Raising a lower bound a few operators at a time: two C–H σ bonds of methyl hypochlorite, in a state of higher spin

Methyl hypochlorite (CH₃ClO, SMILES COCl). Bond lengths in Å: C–H4, C–H5 1.09. We keep 4 electrons in 6 localized RHF/6-31G orbitals, and freeze the other 30. Filled in the mean field: 1 = σ(C–H4), 2 = σ(C–H5). Empty: 3 = σ*(C–H5), 4 = σ*(C–H4), 5 = outer σ(C–H4), 6 = outer σ(C–H5). Outer orbitals lie beyond the valence shells.

Let a_p and b_p remove an up and a down electron from orbital p, and E_pq = a_p†a_q + b_p†b_q. Then H = Σ h_pq E_pq + ½ Σ (pq|rs) (E_pq E_rs − δ_qr E_ps) is defined by these rounded integrals, with h_pq = h_qp and (pq|rs) = (qp|rs) = (rs|pq). Any others are set to zero. That can drop small repulsion integrals. With that and the rounding, this H is only a model of the active space. Energies are in millihartree.
h11 = −2205, h22 = −2200, h33 = −1323, h44 = −1324, h55 = −726, h66 = −735, h12 = −147, h13 = −57, h14 = −177, h15 = 235, h16 = −3, h23 = −177, h24 = −57, h25 = −78, h26 = 214, h34 = −30, h35 = −20, h36 = 133, h45 = 135, h46 = 20, h56 = −11
(11|11) = 692, (11|22) = 412, (11|33) = 414, (11|44) = 635, (11|55) = 503, (11|66) = 344, (22|22) = 687, (22|33) = 634, (22|44) = 414, (22|55) = 327, (22|66) = 507, (33|33) = 635, (33|44) = 415, (33|55) = 324, (33|66) = 487, (44|44) = 630, (44|55) = 481, (44|66) = 338, (55|55) = 428, (55|66) = 299, (66|66) = 441
(12|12) = 18, (13|13) = 21, (14|14) = 158, (15|15) = 85, (16|16) = 11, (23|23) = 158, (24|24) = 20, (25|25) = 10, (26|26) = 82, (34|34) = 20, (35|35) = 8, (36|36) = 61, (45|45) = 61, (46|46) = 10, (56|56) = 27
(11|12) = 20, (11|13) = 8, (11|15) = −152, (11|16) = −17, (11|23) = 97, (11|24) = 27, (11|25) = 20, (11|26) = −32, (11|45) = 42, (11|46) = 39, (11|56) = 44, (22|12) = 20, (22|13) = 28, (22|14) = 97, (22|15) = −39, (22|16) = 9, (22|24) = 9, (22|25) = 34, (22|26) = −145, (22|35) = 22, (22|36) = 50, (22|56) = −14, (33|12) = 13, (33|13) = 21, (33|14) = 100, (33|15) = −45, (33|23) = −17, (33|25) = 28, (33|26) = −134, (33|35) = 22, (33|36) = 52, (33|56) = −15, (44|12) = 13, (44|14) = −13, (44|15) = −138, (44|16) = −18, (44|23) = 100, (44|24) = 20, (44|25) = 20, (44|26) = −39, (44|36) = −8, (44|45) = 43, (44|46) = 38, (44|56) = 37, (55|14) = −48, (55|15) = −89, (55|16) = −15, (55|23) = 48, (55|24) = 13, (55|25) = 10, (55|26) = −14, (55|45) = 48, (55|46) = 28, (55|56) = 32, (66|12) = 13, (66|13) = 19, (66|14) = 39, (66|15) = −22, (66|16) = 10, (66|23) = −51, (66|25) = 21, (66|26) = −85, (66|35) = 10, (66|36) = 53, (66|45) = 9
(12|13) = 17, (12|24) = 17, (12|34) = 15, (12|56) = 10, (13|24) = 15, (13|34) = 18, (14|15) = 15, (14|16) = 14, (14|23) = 42, (14|26) = −28, (14|35) = 11, (14|36) = −12, (14|45) = −65, (14|46) = −16, (14|56) = −28, (15|16) = 13, (15|23) = −27, (15|26) = 10, (15|45) = −38, (15|46) = −18, (15|56) = −17, (16|45) = −12, (23|25) = 8, (23|26) = 18, (23|36) = −67, (23|45) = −14, (24|34) = 18, (24|56) = 10, (25|26) = −12, (25|56) = 8, (26|36) = −41, (26|56) = 11, (45|46) = 12, (45|56) = 12

Here we take a higher spin than the mean field has, and keep the same orbitals and geometry.

E₀ is the lowest energy of this finite-basis H for N↑ = 3 up and N↓ = 1 down electrons. Write u_p = a_p†a_p and d_p = b_p†b_p for the occupations. ⟨H⟩ is linear in the moments, the expectation values of normal-ordered products, which make up the reduced density matrices (RDMs). As H is real, we can take the state to be real, so that a product and its adjoint have the same moment. Minimizing ⟨H⟩ over all values of the moments that meet a chosen set of necessary conditions is a semidefinite program, and gives a lower bound (the variational 2-RDM method, or bootstrap).

The N-representability conditions that we impose are:
- Sum rules: ⟨(N↑ − 3)X⟩ = ⟨(N↓ − 1)X⟩ = 0, where X is 1, a_p†a_q or b_p†b_q.
- Box bounds: a product of occupations has a moment between 0 and 1, and any other moment is within ±0.5.
- ⟨A†A⟩ ≥ 0 for each single operator A that is a product of one or two creators or annihilators.
- The square O†O has ⟨O†O⟩ ≥ 0 for every real combination O of the operators in a chosen basis, so that their moment matrix ⟨A†B⟩ is positive semidefinite. It has a block for each way of changing N↑ and N↓: a†a (with b†b and 1), a†b, b†a, aa, ba, bb, a†a†, a†b†, b†b†, a, b, a† and b†. Complete blocks give the P (pair), Q (hole pair) and G (particle–hole) conditions.

This H is small enough to diagonalize, so we do that first. To make a trial state, we take the main kets of the exact lowest state, and optimize and round their amplitudes. This trial state, which we don't normalize, gives an upper bound. In its kets, pq creates the singlet pair a_p†b_q† + a_q†b_p†, pp creates a_p†b_p†, and a lone p creates a_p†.
ψ = 100|22 1 4⟩ − 92|11 2 3⟩ − 53|11 2 4⟩ + 50|22 1 3⟩ + 39|11 2 6⟩ − 36|22 1 5⟩ − 27|22 1 6⟩ + 17|11 2 5⟩ − 8|33 1 4⟩ + 7|44 2 3⟩ − 5|11 3 6⟩ + 5|22 4 5⟩ − 4|11 4 6⟩ + 4|22 3 5⟩ + 4|34 1 2⟩ + 3|11 3 4⟩ + 3|26 1 3⟩ + 3|33 1 5⟩ − 3|44 2 6⟩ + 3|55 2 3⟩ − 3|66 1 4⟩ + 2|11 5 6⟩ − 2|12 3 4⟩ − 2|15 2 4⟩ − 2|16 2 4⟩ + 2|22 3 4⟩ + 2|22 5 6⟩ + 2|33 1 6⟩ + 2|55 2 4⟩ − 2|66 1 3⟩ + |12 5 6⟩ + |66 1 5⟩
Its energy is U ≈ −5294.667. The orbitals hold 1.47, 1.52, 0.40, 0.47, 0.06 and 0.08 electrons. By the gap we mean U minus the lower bound, and by a gain or loss a rise or fall of the lower bound. We also solve with complete blocks beforehand, and use that bound and E₀ to judge our progress and decide when to stop.

We start from 88 operators, and add 5 by a quick search that, after each solve, takes the candidate with the highest estimated gain per operator. That gives this basis:
Complete blocks: a†a, a†a†
Block ba: b1a3, b2a3, b3a3, b1a4, b2a4
The bound is then −5310.19.

At each step we look for single operators or small groups that would rule out the current minimizer, and shortlist them, mainly by cheap estimates that use ψ. We try each candidate by solving again, and keep the one that raises the bound most per operator. Those that we show or work through are picked afterwards: the winner, and a sample that favours large gains and violations. Choices are made before rounding, and ties or very near ties are broken arbitrarily. Gains, losses and computed bounds follow from the rounded gaps, so a very small gain or loss shows as zero. Moments, matrix entries, weights and other diagnostics are each rounded from unrounded values, so they can disagree in the last digits, or show as zero when small. Numbers are computed in floating point unless they are called proved. Proved bounds are rounded outwards, and the windows between them come from the printed numbers. By the minimizer we mean the optimal moments, taken near their analytic centre if they aren't unique.

Step 1. The gap is 15.52. We try 29 candidates, and show 6.
The off-diagonal moments that lower the minimizer's energy most, relative to ψ, are ⟨a1†b1†b4a4⟩ = −0.050 (−0.027 in ψ; coefficient 316 in ⟨H⟩, counting every term with this moment), ⟨a2†b2†b3a3⟩ = −0.048 (−0.034 in ψ; coefficient 316 in ⟨H⟩) and ⟨a1†b1†b5a5⟩ = −0.033 (−0.014 in ψ; coefficient 170 in ⟨H⟩).
Gains from some candidates: b1†a5, b1†a6 and b2†a5 → 0.45; b2a2 → 0.44; b5a3 → 0.05; b4a4 → 0.57; b5a5 → 0.44; b3b2 and b6b2 → 0.41.
A larger group can help where its members can't. So when progress is slow, we may also add many of a block's operators at once, and repeatedly drop those that the certificate needs least. Of the groups along the way that are small enough for one step (never over 14) and keep over 15% of the gain that the pruning starts with, we take the one that gains most per operator. Blocks that are hardly violated or lack fewer than four operators are left out. A dash means that the operators added gain too little to be worth pruning, or that pruning left no such group.
block | lowest eigenvalue if complete | missing operators | gain from all | group left by pruning | its gain | per operator
a†b | −0.047 | 36 | 10.64 | a1†b1, a1†b2, a1†b3, a1†b4, a1†b5, a2†b1, a2†b3, a2†b6, a3†b1, a3†b2, a4†b1, a4†b2, a5†b2, a6†b1 | 5.32 | 0.38
b†a | −0.035 | 36 | 1.10 | – | – | –
aa | −0.0015 | 15 | 0.12 | – | – | –
ba | −0.045 | 31 | 10.03 | b1a1, b4a4, b5a5 | 2.16 | 0.72
bb | −0.0049 | 15 | 2.39 | b4b1, b5b1, b6b1, b3b2, b5b2, b6b2 | 1.64 | 0.27
a†b† | −0.045 | 36 | 3.25 | a1†b1†, a2†b2†, a3†b1†, a3†b2†, a4†b1†, a4†b2†, a5†b1†, a6†b2† | 1.94 | 0.24
We keep b1a1, b4a4 and b5a5.

In tables, O combines the new operators, and perhaps some already in the basis, so that its square has a negative average at the minimizer.

Steps 2 and 3, showing only what we keep:
step | gap | add | O | ⟨O†O⟩ | in ψ | gain
2 | 13.36 | b4a3, b3a4 | b4a3 + 0.9 b3a4 | −0.017 | 0.0057 | 1.16
3 | 12.20 | b2a2, b6a6 | b3a3 + 0.9 b6a6 + 0.1 b2a2 | −0.013 | 0.0004 | 1.61

The dual solution is a certificate: it writes ⟨H⟩ as the bound plus nonnegative terms, such as weighted squares. A term's slack is its value in ψ, so the slacks add up to the gap and show where the bound, or ψ, falls short. In a tight certificate, an operator's square can therefore have a large weight only if the operator nearly annihilates ψ. A certificate's split into squares isn't unique, so squares that we quote in different places can come from different splits.

Step 4. The gap is 10.59. We try 30 candidates, and show 4.
Slack in each block or other part of the certificate, leaving out any that rounds to zero: a†a 9.9, ba 0.5, a†a† 0.2.
Terms with most slack, taking at most one from each block: the square of u2 + 0.92 a1†a4 + 0.8 u6 − 1.48 + … with weight 152 has 1.8.
Off the diagonal, the energy is lowered most by ⟨a1†b1†b4a4⟩ = −0.040 (−0.027 in ψ; coefficient 316 in ⟨H⟩), ⟨a2†a6⟩ = −0.028 (−0.022 in ψ; coefficient 428 in ⟨H⟩) and ⟨a2†b2†b3a3⟩ = −0.043 (−0.034 in ψ; coefficient 316 in ⟨H⟩).
Gains from some candidates: b1†a5, b1†a6 and b2†a5 → 0.33; b1a5 and b2a5 → 0.69; b1a5 and b2a6 → 0.77; b4a6 → 0.08.
We again try pruning whole blocks.
block | lowest eigenvalue if complete | missing operators | gain from all | group left by pruning | its gain | per operator
a†b | −0.026 | 36 | 6.84 | a1†b1, a1†b2, a1†b3, a1†b4, a2†b1, a2†b3, a2†b4, a3†b1, a3†b2, a4†b1, a4†b2, a5†b2, a6†b1 | 3.00 | 0.23
b†a | −0.019 | 36 | 0.66 | – | – | –
aa | −0.0014 | 15 | 0.06 | – | – | –
ba | −0.020 | 24 | 5.10 | b2a5, b1a6 | 0.79 | 0.40
bb | −0.0040 | 15 | 1.49 | b3b1, b4b1, b5b1, b6b1, b3b2, b4b2, b5b2, b6b2 | 1.18 | 0.15
a†b† | −0.026 | 36 | 1.62 | a1†b1†, a2†b2†, a3†b1†, a3†b2†, a4†b1†, a4†b2†, a5†b1†, a6†b2† | 0.83 | 0.10
We keep b2a5 and b1a6.

Steps 5 and 6, showing only what we keep:
step | gap | add | O | ⟨O†O⟩ | in ψ | gain
5 | 9.80 | b3a6 | b3a6 − 0.4 b2a3 + 0.2 b1a3 | −0.0033 | 0.00062 | 0.40
6 | 9.40 | b6a3 | b6a3 + 0.4 b1a4 − 0.26 b2a4 | −0.0046 | 0.00093 | 0.40

If a square averages to −v at the minimizer, forcing it up to zero should raise the bound by about kv²/2, where k is its stiffness. A new operator often gains more than that, since it allows other squares too. One extra solve gives the stiffness of every square: 1/k = gᵀ(∇²Φ)⁻¹g, where g is the gradient of that average with respect to the independent moments, and Φ = −μ Σ log det is the interior-point solver's barrier, summed over the blocks and scalar inequalities, at the central path's point with μ = gap/200.

Step 7. The gap is 9.00. We try 26 candidates, and show 9.
add | lowest eigenvector of the enlarged matrix | eigenvalue −v | eigenvector's square in ψ | k | kv²/2 | gain
a1†b4, a4†b1 | a1†b4 − 0.1 a4†b1 | −0.0024 | 0.00032 | 40000 | 0.12 | 0.09
b1†a5, b1†a6, b2†a5 | 0.7 b2†a5 + 0.6 b1†a5 − 0.4 b1†a6 | −0.0083 | 0.0019 | 4300 | 0.15 | 0.19
b2a1 | 0.6 b3a3 + 0.5 b4a4 − 0.3 b6a3 − 0.1 b2a1 + … | −0.0023 | 0.0013 | 50000 | 0.13 | 0.21
b1a2 | 0.6 b3a3 + 0.5 b4a4 − 0.3 b3a6 − 0.1 b1a2 + … | −0.0026 | 0.0010 | 44000 | 0.15 | 0.23
b1a5 | 0.7 b1a5 − 0.6 b2a5 − 0.4 b2a3 − 0.1 b4a4 + … | −0.010 | 0.0004 | 3700 | 0.19 | 0.32
b4a5 | 0.7 b4a5 − 0.4 b1a4 − 0.3 b2a3 + 0.2 b2a4 + … | −0.0056 | 0.00017 | 5600 | 0.09 | 0.31
b6a5 | 0.8 b6a5 − 0.5 b3a3 − 0.3 b1a4 + 0.2 b6a3 + … | −0.0046 | 0.0011 | 7700 | 0.08 | 0.21
b2a6 | 0.7 b2a6 − 0.5 b1a6 − 0.4 b1a4 + 0.1 b2a3 + … | −0.0065 | 0.00066 | 3800 | 0.08 | 0.36
b3b1, b4b2 | 0.7 b3b1 + 0.7 b4b2 | −0.0015 | 0 | 110000 | 0.12 | 0.24
We keep b2a6, which takes a pair from σ(C–H5) and outer σ(C–H5). The operator b2a6 + 0.4 b2a3 takes an electron from the combination of orbitals φ6 + 0.4φ3 (where φ_p is orbital p), which holds only 0.005 up electrons. So its square averages to only 0.0022 in ψ, against 0.027 for b2a6 alone. The new certificate has b2a6 in the square of b3a3 − 0.82 b2a6 + 0.72 b3a6 − 0.51 b2a3 + 0.31 b6a3 + …, with weight 142, and its cross terms with b2a6 supply −71 of the coefficient −82 of ⟨a3†b6†b2a6⟩ in ⟨H⟩.

Step 8. The gap is 8.64. We try 25 candidates, and show 11.
(a) The minimizer has ⟨a4†b1†b5a6⟩ = 0.0078 (0.000 in ψ; coefficient −36 in ⟨H⟩), ⟨u4d1⟩ = 0.093, ⟨u4d2⟩ = 0.35, ⟨u6d5⟩ = 0, ⟨u4b1†b2⟩ = 0.169 and ⟨a4†b2†b5a6⟩ = 0.002. For O = b5a6 − 0.5 b1a4 + 0.2 b2a4,
⟨O†O⟩ = ⟨u6d5⟩ + 0.25⟨u4d1⟩ + 0.04⟨u4d2⟩ − ⟨a4†b1†b5a6⟩ + 0.4⟨a4†b2†b5a6⟩ − 0.2⟨u4b1†b2⟩ = 0.0000 + 0.0233 + 0.0140 − 0.0078 + 0.0008 − 0.0338 = −0.0035, against 0.0020 in ψ.
Adding b5a6 would give the enlarged matrix the lowest eigenvalue −0.0051, whose eigenvector's square has stiffness 4500, which suggests a gain of 0.06. It gains 0.15.
(b) The minimizer has ⟨d6a3†a4⟩ = 0.0033 (0.0004 in ψ; coefficient 0 in ⟨H⟩), ⟨u3d6⟩ = 0.0007 and ⟨u4d6⟩ = 0.0004. For O = b6a4 − 0.9 b6a3,
⟨O†O⟩ = ⟨u4d6⟩ + 0.81⟨u3d6⟩ − 1.8⟨d6a3†a4⟩ = 0.0004 + 0.0006 − 0.0059 = −0.0049, against 0.00007 in ψ.
Adding b6a4 would give eigenvalue −0.0045 and stiffness 4300, so we expect 0.04. It gains 0.13.
(c) The minimizer has ⟨u5b1†b2⟩ = 0.028 (0.022 in ψ; coefficient 0 in ⟨H⟩), ⟨a5†b1†b2a6⟩ = 0.009 (0.016 in ψ; coefficient 20 in ⟨H⟩), ⟨u5d1⟩ = 0.010, ⟨u5d2⟩ = 0.051, ⟨u6d2⟩ = 0.027 and ⟨d2a5†a6⟩ = 0.034. For O = b1a5 − 0.8 b2a5 + 0.5 b2a6,
⟨O†O⟩ = ⟨u5d1⟩ + 0.64⟨u5d2⟩ + 0.25⟨u6d2⟩ − 1.6⟨u5b1†b2⟩ + ⟨a5†b1†b2a6⟩ − 0.8⟨d2a5†a6⟩ = 0.0100 + 0.0326 + 0.0068 − 0.0448 + 0.0090 − 0.0272 = −0.0136, against 0.0019 in ψ.
Adding b1a5 would give eigenvalue −0.010 and stiffness 4300, so we expect 0.22. It gains 0.35.
Gains from other candidates: a1†b2 and a2†b1 → 0.13; a1†b2, a2†b1 and a6†b1 → 0.17; b1†a5, b1†a6 and b2†a5 → 0.14; b2a1 → 0.22; b1a2 → 0.21; b5a3 → 0.05; b4a5 → 0.28; b3b1 and b4b2 → 0.22.
We keep b1a5, which takes a pair from σ(C–H4) and outer σ(C–H4). To see why b1a5 and b1a3 go together, note that b1a5|11 2 5⟩ = b1a3|11 2 3⟩. These kets have amplitudes 17 and −92 in ψ, so they cancel in b1a5 + 0.18 b1a3. Its square averages to 0.00019 in ψ, against 0.011 for b1a5 alone. The new certificate has b1a5 in the square of b4a4 − 0.87 b1a5 − 0.51 b2a6 − 0.36 b1a6 − 0.34 b1a3 + …, with weight 46, and its cross terms with b1a5 supply 29 of the coefficient 88 of ⟨d1a5†a6⟩ in ⟨H⟩.

Step 9. The gap is 8.29. We try 24 candidates, and show 8.
The minimizer has ⟨a3†b2†b4a6⟩ = −0.0061 (0.000 in ψ; coefficient 0 in ⟨H⟩), ⟨u3d1⟩ = 0.323, ⟨u3d2⟩ = 0.085, ⟨u6d4⟩ = 0, ⟨u3b1†b2⟩ = 0.158 and ⟨a3†b1†b4a6⟩ = 0.000. For O = b4a6 + 0.5 b2a3 − 0.25 b1a3,
⟨O†O⟩ = ⟨u6d4⟩ + 0.25⟨u3d2⟩ + 0.0625⟨u3d1⟩ + ⟨a3†b2†b4a6⟩ − 0.5⟨a3†b1†b4a6⟩ − 0.25⟨u3b1†b2⟩ = 0.0000 + 0.0213 + 0.0202 − 0.0061 + 0.0000 − 0.0395 = −0.0041, against 0.00075 in ψ.
Adding b4a6 would give eigenvalue −0.0059 and stiffness 5200, so we expect 0.09. It gains 0.23.
Other candidates:
add | eigenvector | −v | in ψ | k | kv²/2 | gain
a1†b2, a2†b1, a5†b2 | 0.7 a1†b2 − 0.7 a2†b1 − 0.05 a5†b2 | −0.0068 | 0.0012 | 5800 | 0.13 | 0.16
a1†b4, a4†b1 | a1†b4 − 0.1 a4†b1 | −0.0021 | 0.00030 | 48000 | 0.11 | 0.14
b1a2 | 0.6 b3a3 + 0.3 b4a4 + 0.3 b2a5 − 0.1 b1a2 + … | −0.0024 | 0.0010 | 52000 | 0.15 | 0.20
b5a4 | 0.8 b5a4 − 0.5 b4a3 + 0.2 b3a6 + 0.2 b6a3 + … | −0.0026 | 0.00053 | 4800 | 0.02 | 0.09
b4a5 | 0.7 b4a5 − 0.4 b1a4 − 0.3 b2a3 + 0.2 b2a6 + … | −0.0050 | 0.00020 | 6000 | 0.08 | 0.35
b6a5 | 0.7 b6a5 − 0.4 b1a4 − 0.3 b3a3 + 0.2 b4a4 + … | −0.0054 | 0.0012 | 6100 | 0.09 | 0.27
b3b1, b4b2 | 0.7 b3b1 + 0.7 b4b2 | −0.0012 | 0 | 140000 | 0.10 | 0.21
We keep b4a5, which takes a pair from σ*(C–H4) and outer σ(C–H4). Since b4a5 takes an electron from the nearly empty outer σ(C–H4), it nearly annihilates ψ, and its square averages to about 0 there. The new certificate has b4a5 in the square of b4a5 + 0.76 b5a5 − 0.46 b1a5 − 0.39 b1a4 + …, with weight 107, and its cross terms with b4a5 supply −84 of the coefficient −130 of ⟨a4†b1†b4a5⟩ in ⟨H⟩.

Step 10. The gap is 7.94. We try 22 candidates, and show 8.
Slack by part: a†a 7.2, ba 0.5, a†a† 0.2.
Off the diagonal, the energy is lowered most by ⟨a1†b1†b4a4⟩ = −0.038 (−0.027 in ψ; coefficient 316 in ⟨H⟩), ⟨a2†a6⟩ = −0.029 (−0.022 in ψ; coefficient 428 in ⟨H⟩) and ⟨a1†a5⟩ = −0.030 (−0.025 in ψ; coefficient 470 in ⟨H⟩).
The minimizer has ⟨a3†b2†b4a6⟩ = −0.0062 (0.000 in ψ; coefficient 0 in ⟨H⟩), ⟨u3d1⟩ = 0.322, ⟨u3d2⟩ = 0.086, ⟨u6d4⟩ = 0, ⟨u3b1†b2⟩ = 0.159 and ⟨a3†b1†b4a6⟩ = 0.001. For O = b4a6 + 0.5 b2a3 − 0.26 b1a3,
⟨O†O⟩ = ⟨u6d4⟩ + 0.25⟨u3d2⟩ + 0.0676⟨u3d1⟩ + ⟨a3†b2†b4a6⟩ − 0.52⟨a3†b1†b4a6⟩ − 0.26⟨u3b1†b2⟩ = 0.0000 + 0.0215 + 0.0218 − 0.0062 − 0.0005 − 0.0413 = −0.0047, against 0.00066 in ψ.
Adding b4a6 would give eigenvalue −0.0061 and stiffness 5000, so we expect 0.09. It gains 0.23.
Other candidates:
add | eigenvector | −v | in ψ | k | kv²/2 | gain
a1†b2, a2†b1 | 0.7 a2†b1 − 0.7 a1†b2 | −0.0064 | 0.0022 | 5500 | 0.11 | 0.11
b2a1 | 0.6 b4a4 + 0.4 b3a3 + 0.3 b1a6 − 0.1 b2a1 + … | −0.0026 | 0.0012 | 50000 | 0.17 | 0.25
b6a2 | 0.6 b6a2 − 0.5 b4a4 − 0.5 b3a3 + 0.2 b3a6 + … | −0.00086 | 0.00028 | 60000 | 0.02 | 0.06
b5a3 | 0.7 b5a3 + 0.4 b1a4 + 0.3 b5a5 − 0.2 b2a4 + … | −0.0020 | 0.00026 | 5000 | 0.01 | 0.06
b5a4 | 0.8 b5a4 + 0.3 b5a5 − 0.3 b4a3 − 0.2 b3a4 + … | −0.0022 | 0.00051 | 8700 | 0.02 | 0.28
b6a5 | 0.7 b6a5 − 0.5 b1a4 − 0.3 b3a3 + 0.2 b4a4 + … | −0.0061 | 0.0012 | 6200 | 0.12 | 0.33
b3b1, b4b2 | 0.7 b3b1 + 0.7 b4b2 | −0.0012 | 0 | 160000 | 0.12 | 0.23
We keep b6a5, which takes a pair from outer σ(C–H4) and outer σ(C–H5). Since b6a5 takes an electron from the nearly empty outer σ(C–H4), it nearly annihilates ψ, and its square averages to about 0 there. The new certificate has b6a5 in the square of b6a5 + 0.55 b2a5 − 0.46 b6a6 + 0.4 b5a5 + …, with weight 63.

Step 11. The gap is 7.61. We try 22 candidates.
Terms with most slack: the square of a1†a4 + 0.68 b1†b4 + 0.58 a2†a3 − 0.88 + … with weight 141 has 1.3; the square of b5a5 + 0.7 b6a6 + 0.67 b4a4 + 0.49 b3a3 + … with weight 169 has 0.26.
As a check, we then solve for each operator not yet in block ba, with these gains: b2a1 → 0.24; b3a1 → 0.02; b4a1 → 0.02; b5a1 → 0.05; b6a1 → 0.01; b1a2 → 0.20; b3a2 → 0.02; b4a2 → 0.02; b5a2 → 0.02; b6a2 → 0.05; b5a3 → 0.06; b5a4 → 0.31; b6a4 → 0.10; b3a5 → 0.16; b4a6 → 0.24; b5a6 → 0.17.
The best of these is also the best of our candidates. We keep b5a4, which takes a pair from σ*(C–H4) and outer σ(C–H4).

Step 12. The gap is 7.30. We try 21 candidates, and show 5.
Gains from some candidates: b2a1 → 0.26; b4a1 → 0.03; b4a6 → 0.25; b5a6 → 0.20; b3b1 and b4b2 → 0.24.
We again try pruning whole blocks.
block | lowest eigenvalue if complete | missing operators | gain from all | group left by pruning | its gain | per operator
a†b | −0.014 | 36 | 4.55 | a1†b2, a1†b4, a2†b1, a2†b3, a3†b2, a4†b1 | 0.85 | 0.14
b†a | −0.0016 | 36 | 0.13 | – | – | –
aa | −0.0012 | 15 | 0.07 | – | – | –
ba | −0.0073 | 15 | 1.81 | b2a1, b1a2, b4a6, b5a6 | 1.12 | 0.28
bb | −0.0034 | 15 | 0.92 | b3b1, b4b2 | 0.24 | 0.12
a†b† | −0.016 | 36 | 0.99 | a1†b1†, a2†b2†, a3†b1†, a3†b2†, a4†b1†, a4†b2†, a5†b1†, a6†b2† | 0.50 | 0.063
We keep b2a1, b1a2, b4a6 and b5a6.

Step 13. The gap is 6.18. We try 17 candidates, and show 10.
(a) The minimizer has ⟨a4†b1†b3a5⟩ = −0.0044 (0.000 in ψ; coefficient 0 in ⟨H⟩), ⟨u4d1⟩ = 0.094 (0.102 in ψ), ⟨u4d2⟩ = 0.351, ⟨u5d3⟩ = 0, ⟨u4b1†b2⟩ = 0.176 and ⟨a4†b2†b3a5⟩ = 0.0005. For O = b3a5 + 0.5 b1a4 − 0.27 b2a4,
⟨O†O⟩ = ⟨u5d3⟩ + 0.25⟨u4d1⟩ + 0.0729⟨u4d2⟩ + ⟨a4†b1†b3a5⟩ − 0.54⟨a4†b2†b3a5⟩ − 0.27⟨u4b1†b2⟩ = 0.0000 + 0.0235 + 0.0256 − 0.0044 − 0.0003 − 0.0475 = −0.0031, against 0.00050 in ψ.
Adding b3a5 would give eigenvalue −0.0050 and stiffness 5400, so we expect 0.07. It gains 0.24.
(b) The minimizer has ⟨d2⟩ = 0.510 (0.522 in ψ) and ⟨a1†b1†b2a2⟩ = −0.006 (0.000 in ψ; coefficient 36 in ⟨H⟩). For A = a1†b2, B = a2†b1 and C = a5†b2,
⟨A†A⟩ = ⟨d2⟩ − ⟨u1d2⟩ = 0.002
⟨A†B⟩ = −⟨a1†b1†b2a2⟩ = 0.0058, ⟨B†B⟩ = ⟨d1⟩ − ⟨u2d1⟩ = 0.002
⟨A†C⟩ = −⟨d2a1†a5⟩ = 0.030, ⟨B†C⟩ = −⟨a2†b2†b1a5⟩ = −0.004, ⟨C†C⟩ = ⟨d2⟩ − ⟨u5d2⟩ = 0.46
So O = A − 0.9B − 0.1C has ⟨O†O⟩ = −0.0089, against 0.0030 in ψ.
Adding a1†b2, a2†b1 and a5†b2 would give eigenvalue −0.0049 and stiffness 7100, so we expect 0.09. They gain 0.09.
(c) The minimizer has ⟨b1†b3†b4b2⟩ = −0.0010 (0.0000 in ψ; coefficient −54 in ⟨H⟩), ⟨d1d3⟩ = 0 and ⟨d2d4⟩ = 0. For O = b3b1 + b4b2,
⟨O†O⟩ = ⟨d1d3⟩ + ⟨d2d4⟩ + 2⟨b1†b3†b4b2⟩ = 0.0000 + 0.0000 − 0.0020 = −0.0020, against 0 in ψ.
Adding b3b1 and b4b2 would give eigenvalue −0.0010 and stiffness 180000, so we expect 0.09. They gain 0.18.
Gains from other candidates: a1†b1 and a2†b2 → 0.04; a2†b3 and a3†b2 → 0.10; b3a1 → 0.01; b5a1 → 0.03; b4a2 → 0.02; b5a2 → 0.02; b6a4 → 0.13.
We keep b3a5, which takes a pair from σ*(C–H5) and outer σ(C–H4). The new certificate has b3a5 in the square of b3a5 − 0.4 b6a5 + 0.33 b3a6 + 0.23 b3a3 + …, with weight 100.

Step 14. The gap is 5.94. We try 34 candidates, and show 4.
Off the diagonal, the energy is lowered most by ⟨a2†a6⟩ = −0.029 (−0.022 in ψ; coefficient 428 in ⟨H⟩), ⟨a1†b1†b4a4⟩ = −0.035 (−0.027 in ψ; coefficient 316 in ⟨H⟩) and ⟨a1†a5⟩ = −0.030 (−0.025 in ψ; coefficient 470 in ⟨H⟩).
Gains from some candidates: b5a1 → 0.03; b6a2 → 0.05; b6a4 → 0.15; b3b1 and b4b2 → 0.19.
We again try pruning whole blocks.
block | lowest eigenvalue if complete | missing operators | gain from all | group left by pruning | its gain | per operator
a†b | −0.012 | 36 | 3.61 | a1†b1, a1†b2, a1†b3, a1†b4, a1†b5, a1†b6, a2†b1, a2†b2, a2†b3, a2†b6, a3†b2, a4†b1, a5†b1, a6†b2 | 1.44 | 0.10
aa | −0.0015 | 15 | 0.01 | – | – | –
ba | −0.0029 | 10 | 0.45 | b4a1, b5a1, b3a2, b6a2, b6a4 | 0.35 | 0.070
bb | −0.0033 | 15 | 0.76 | b3b1, b4b2 | 0.19 | 0.10
a†b† | −0.011 | 36 | 0.64 | a1†b1†, a2†b2†, a3†b1†, a3†b2†, a3†b3†, a3†b4†, a4†b1†, a4†b2†, a4†b3†, a4†b4†, a5†b1†, a6†b2† | 0.37 | 0.031
We keep b6a4, which takes a pair from σ*(C–H4) and outer σ(C–H5).

Step 15. The gap is 5.79. We try 33 candidates, and show 7.
Slack by part: a†a 4.6, ba 0.8, a†a† 0.4.
Gains from some candidates: a1†b2 and a2†b1 → 0.05; a2†b3, a3†b2 and a4†b1 → 0.19; b3a2 → 0.06; b6a2 → 0.03; b5a3 → 0.05; b2b1 and b6b4 → 0.04; b3b1 and b4b2 → 0.18.
We again try pruning whole blocks.
block | lowest eigenvalue if complete | missing operators | gain from all | group left by pruning | its gain | per operator
a†b | −0.011 | 36 | 3.50 | a1†b2, a1†b4, a2†b1, a2†b3, a2†b6, a3†b2, a4†b1, a6†b2 | 0.84 | 0.11
aa | −0.0015 | 15 | 0.01 | – | – | –
ba | −0.0016 | 9 | 0.30 | b4a1, b5a1, b3a2, b6a2 | 0.20 | 0.050
bb | −0.0033 | 15 | 0.70 | b3b1, b4b2 | 0.18 | 0.090
a†b† | −0.010 | 36 | 0.64 | a1†b1†, a2†b2†, a3†b1†, a3†b2†, a3†b3†, a3†b4†, a4†b1†, a4†b2†, a4†b3†, a4†b4†, a5†b1†, a6†b2† | 0.36 | 0.030
We keep a1†b2, a1†b4, a2†b1, a2†b3, a2†b6, a3†b2, a4†b1 and a6†b2.

With 30 operators added, the bound is −5299.62 and the gap is 4.95. We stop here to keep the program small.

To judge what completing one block would gain, we can add up kv²/2 over the negative eigenvectors that it would have at the last minimizer:
block | lowest eigenvalue | Σ kv²/2 | gain
a†b | −0.010 | 0.90 | 2.66
b†a | 0.0004 | 0 | 0.00
aa | −0.0010 | <0.01 | 0.01
ba | −0.0017 | 0.10 | 0.44
bb | −0.0034 | 0.23 | 0.78
a†b† | −0.0052 | 0.16 | 0.34
b†b† | 0.0082 | 0 | 0.00
Completing every block, which gives all of P, Q and G, would leave a gap of 2.010. Adding the T1 and T2 conditions as well, ⟨O†O + OO†⟩ ≥ 0 for every cubic O, would leave 1.835.

To see which of the first 14 choices still matter, we take each out of the final basis in turn:
operators | gain when added | loss if removed now
b1a1, b4a4, b5a5 | 2.16 | 3.09
b4a3, b3a4 | 1.16 | 0.63
b2a2, b6a6 | 1.61 | 1.84
b2a5, b1a6 | 0.79 | 1.09
b3a6 | 0.40 | 0.56
b6a3 | 0.40 | 0.35
b2a6 | 0.36 | 0.66
b1a5 | 0.35 | 0.63
b4a5 | 0.35 | 0.55
b6a5 | 0.33 | 0.36
b5a4 | 0.31 | 0.47
b2a1, b1a2, b4a6, b5a6 | 1.12 | 0.99
b3a5 | 0.24 | 0.23
b6a4 | 0.15 | 0.19

A cheaper search takes the candidate with the highest score per operator at each step, without trying the others. Let −v be the lowest eigenvalue that the candidate's block would have at the minimizer, and s the average in ψ of that eigenvector's square. From the same start, each score picks up to 13 operators, and stops sooner if it finds no candidate that fits. These are its picks, and the gap after each:
By the violation v: b4a4 → 14.95; b5a5 → 14.33; b4a3 and b3a4 → 13.31; b6a6 → 12.92; b1a5 → 12.58; b2a6 → 12.21; b2a5 → 12.01; b1a1 → 10.72; b2a2 → 9.51; b4a5 → 9.16; b6a5 → 8.89; b3a5 → 8.72.
By the relative violation v/(v + s): b4a4 → 14.95; b4a3 → 14.74; b6a4 → 14.45; b3a4 → 13.84; b6a3 → 13.70; b5a3 → 13.61; b5a4 → 13.48; b1a5 → 13.28; b4a5 → 13.15; b3a5 → 13.02; b2a6 → 12.69; b3a6 → 12.57; b4a6 → 12.47.
By their product v²/(v + s): b4a4 → 14.95; b5a5 → 14.33; b4a3 and b3a4 → 13.31; b1a5 → 13.04; b2a6 → 12.67; b6a6 → 12.21; b2a5 → 12.01; b1a1 → 10.72; b2a2 → 9.51; b4a5 → 9.16; b3a5 → 8.96; b5a6 → 8.85.
The search above, which also added many operators at once and pruned them, left 8.29 after 13 operators.

The sum-of-squares certificate for the conditions that we chose, rounded to rational numbers and verified in exact arithmetic, proves E₀ ≥ −5299.62. These are some of its main squares:
weight | operator | slack
818 | u2 + 0.71 u6 + 0.67 u3 − 1.59 + … | 0.52
649 | b2†b6 − 0.29 d6 + 0.22 b1†b6 + 0.18 u6 + … | 0.21
628 | b1†b5 + 0.26 b2†b5 + 0.22 d6 + 0.21 d2 + … | 0.25
479 | b2†b3 + 0.31 b1†b3 + 0.3 a2†a3 − 0.2 b3†b6 + … | 0.40
447 | b1†b4 + 0.41 d3 + 0.39 d2 + 0.33 b2†b4 + … | 0.37
226 | b2a6 − 0.47 b3a3 + 0.44 b2a3 − 0.41 b3a6 + … | 0.06
Note that u2|22 1 4⟩ = |22 1 4⟩. So this ket of ψ is annihilated by u2 − 1. Its square averages to 0.006 in ψ, against 1.0 for u2 alone.

With the trial state, we have proved −5299.62 ≤ E₀ ≤ −5294.66, a window of 4.96. Our earlier diagonalization gave E₀ ≈ −5296.50, so the lower bound is off by 3.12 and the upper by 1.84.